A two-dimensional donor with Rashba and Dresselhaus couplings

In effective atomic units, H = ½p² + 0.45σ_xp_y − 0.05σ_yp_x − 1/r, with Pauli matrices σ. The Rashba and Dresselhaus constants are 0.25 and 0.2, with x along [110]. Enclose E, the second level with J_z = L_z + σ_z/2 ≡ 1/2 mod 2, in the 2D continuum.

Bounds are rounded outwards (lower ones down, upper ones up). Gaps and percentages come from the printed numbers.

Without the attraction, H₀ has the lowest band ½p² − √((0.45p_y)² + (0.05p_x)²). Its minimum is at |p| = 0.45, where the energy is E₀ = −0.45²/2 = −0.10125.

Giving 0.295p² to the attraction puts its second level in this sector, n = 3/2, at −(2/9)/0.59. Then the band of H₀ − 0.295p² starts at −0.45²/0.82 = −81/328. Together, E ≥ −0.6236.

To prove E ≥ ε, show that H − ε has at most one negative eigenvalue. For a share t of the kinetic energy, write H − ε = [t(p² + λ²)/2 − 1/r] + W. The bracket is diagonal in the Sturmians, which are Coulomb functions with the common exponent λ and ⟨1/r⟩ = 1. Its entries are tλn − 1, with n = radial nodes + |m| + ½, so only the first few are negative. If W ≥ 0, then W ≥ WP(PWP)⁻¹PW for any projector P (Aronszajn), and with P on a few Sturmians that leaves a finite matrix.

Now P takes all Sturmians with n ≤ N. The upper bound is Rayleigh–Ritz's in the same shells, with its own λ, and both are checked in interval arithmetic.
N | functions | λ | t | lower | upper | gap/binding | seconds, given λ
3/2 | 4 | 0.9 | 0.53 | −0.431 | −0.22 | 0.90 | 0.008
5/2 | 9 | 0.8 | 0.49 | −0.358 | −0.311 | 0.20 | 0.008
9/2 | 25 | 0.8 | 0.46 | −0.33527 | −0.33377 | 0.0064 | 0.009
13/2 | 49 | 0.8 | 0.459 | −0.334674 | −0.334641 | 1.4e-4 | 0.02
19/2 | 100 | 0.8 | 0.459 | −0.334662739 | −0.334662666 | 3.1e-7 | 0.03
The binding energy obeys 0.233412666 ≤ E₀ − E ≤ 0.233412739, and relative gaps use its lower end. The earlier lower bound falls short of the best upper one by 124% (shared kinetic energy).

Keeping only the lowest angular momenta, at N = 13/2 and the same λ, with t searched afresh:
max abs(m) | its weight in ψ at N = 19/2 (uncertified) | lower | upper
0 | 0.0435 | −0.91 | −0.22
1 | 0.6026 | −0.44 | −0.308
2 | 0.2846 | −0.356 | −0.321
3 | 0.0560 | −0.3384 | −0.3306
4 | 0.0115 | −0.33512 | −0.33410

The best Ritz function's moments (uncertified) are ⟨1/r⟩ ≈ 0.457, ⟨r⟩ ≈ 2.96, ⟨σ_xp_y⟩ ≈ −0.445 and ⟨σ_yp_x⟩ ≈ 0.235.

Other levels, bounded the same way:
sector | level | lower | upper | level − E ≥ | ≤
J_z ≡ 1/2 mod 2 | 1 | −2.10242 | −2.10241 | −1.76776 | −1.76774

Varying a factor on the coupling:
factor | E₀ | binding at least | at most
0.3 | −0.009113 | 0.22417 | 0.22418
0.7 | −0.04961 | 0.22985 | 0.22986
1 | −0.10125 | 0.23341 | 0.23342
1.4 | −0.1985 | 0.23578 | 0.23580